He⁺ in a hard sphere with an axial octupole and an electric field

In atomic units and without spin, H = ½p² − 2/r + 3(2z³ − 3x²z − 3y²z) + 7z in the continuum ball r < 1, with ψ = 0 at its wall. Enclose E, the lowest level with L_z = 1. Levels are counted within that sector.

Bounds are rounded outwards (lower ones and floors down, upper ones up). Gaps come from the printed numbers.

Split off U = 3(2z³ − 3x²z − 3y²z) + 7z, which is at least −6 − 7 = −13 in the ball. The rest separates, and local energies bound its first levels:
level | orbital | at least | with U = −13
1 | 2p | 6.30 | −6.70
2 | 3d | 13.31 | 0.31
3 | 4f | 21.36 | 8.36
4 | 3p | 25.07 | 12.07
5 | 5g | 30.58 | 17.58

Try f = r(1 − r)Y(1, 1), where Y(ℓ, m) are normalized spherical harmonics with Condon–Shortley signs.
  (2z³ − 3x²z − 3y²z)Y(1, 1) = r³[−(6√5/35)Y(2, 1) + (2√30/21)Y(4, 1)], and ⟨r³⟩ = 7/24.
  zY(1, 1) = r[(√5/5)Y(2, 1)], and ⟨r⟩ = 5/8.
With ⟨½p²⟩ = 21/2 and ⟨1/r⟩ = 7/4, E ≤ 10.5 − 3.5 ≤ 7.00, and the variance is 38.02. Temple's bound E ≥ ⟨H⟩ − variance/(ρ − ⟨H⟩) needs a floor ρ under level 2 but above ⟨H⟩, and 0.31 is too low.

To raise it, replace U by sU − 13(1 − s), so that every level rises with s. A floor ρ for one level then stays valid at larger s. There, each negative root of (H − ρ)v = μ(H − ρ)²v in a basis gives a floor ρ + 1/μ for one of the levels below (Lehmann). With 105 polynomials, and each s chosen beforehand from their Ritz values:
s | floor used | new floors, from level 1 | seconds, given the matrices
0.4 | 17.58 for level 5 | −1.56, 5.44, 13.54, 17.25 | 0.006
0.65 | 17.25 for level 4 | 1.60, 8.60, 16.75 | 0.004
1 | 16.75 for level 3 | 5.94, 12.94 | 0.004
With ρ = 12.94 as the floor for level 2, the single function f gives E ≥ 7.000 − 38.02/5.94 ≥ 0.5. Four orthogonal functions, each normalized, do better:
function | row of H | row of H² | coefficient
r(1 − r)Y(1, 1) | 7.000, 3.873, 1.643, −0.137 | 87.018, 239.750, 37.586, 12.110 | 50
r(1 − r)(r − 5/8)Y(1, 1) | 3.873, 28.200, 0.646, 1.380 | 239.750, 1349.170, 43.400, 110.930 | −9
r²(1 − r)Y(2, 1) | 1.643, 0.646, 15.000, 7.237 | 37.586, 43.400, 372.750, 808.047 | −4
r²(1 − r)(r − 7/10)Y(2, 1) | −0.137, 1.380, 7.237, 44.524 | 12.110, 110.930, 808.047, 3699.831 | 1
That mixture has ⟨H⟩ ≈ 15875.9/2598 ≈ 6.111, ⟨H²⟩ ≈ 101556.885/2598 ≈ 39.090 and variance 1.75, so 5.85 ≤ E ≤ 6.12.

Lehmann's lower bound is Temple's for the best mixture. Here it and Ritz's upper bound use polynomials in r, x, y and z that vanish at the wall, and Δ ≈ 7.00 is the distance to level 2.
degree | functions | Lehmann from 12.94 | Ritz | gap/Δ | seconds, given the matrices
2 | 1 | 0.5 | 7.1 | 0.94 | 0.003
3 | 3 | 5.84 | 6.07 | 0.033 | 0.004
4 | 6 | 5.900 | 5.963 | 0.0090 | 0.004
5 | 10 | 5.9386 | 5.9486 | 0.0014 | 0.004
6 | 15 | 5.94443 | 5.94517 | 1.1e-4 | 0.004
8 | 28 | 5.944810 | 5.944859 | 7.0e-6 | 0.005
10 | 45 | 5.94485519 | 5.94485557 | 5.4e-8 | 0.005
The first floor, 0.31, is below E itself.

The best function has ⟨2z³ − 3x²z − 3y²z⟩ ≈ 0.0345 (f has 0) and ⟨z⟩ ≈ −0.119 (f has 0), and its largest weights are 0.9502 on Y(1, 1), 0.0478 on Y(2, 1), 0.0014 on Y(3, 1), 5.0e-4 on Y(4, 1) and 3.2e-5 on Y(5, 1) (uncertified).

Scaling the applied fields:
factor | steps in s | level 2's floor before | after | lower | upper
0.1 | 1 | 12.01 | 13.30 | 6.3005 | 6.3006
0.3 | 1 | 9.41 | 13.27 | 6.2722 | 6.2723
0.7 | 2 | 4.21 | 13.12 | 6.1294 | 6.1295
1 | 3 | 0.31 | 12.94 | 5.9448 | 5.9449
1.3 | 4 | −3.59 | 12.70 | 5.6905 | 5.6906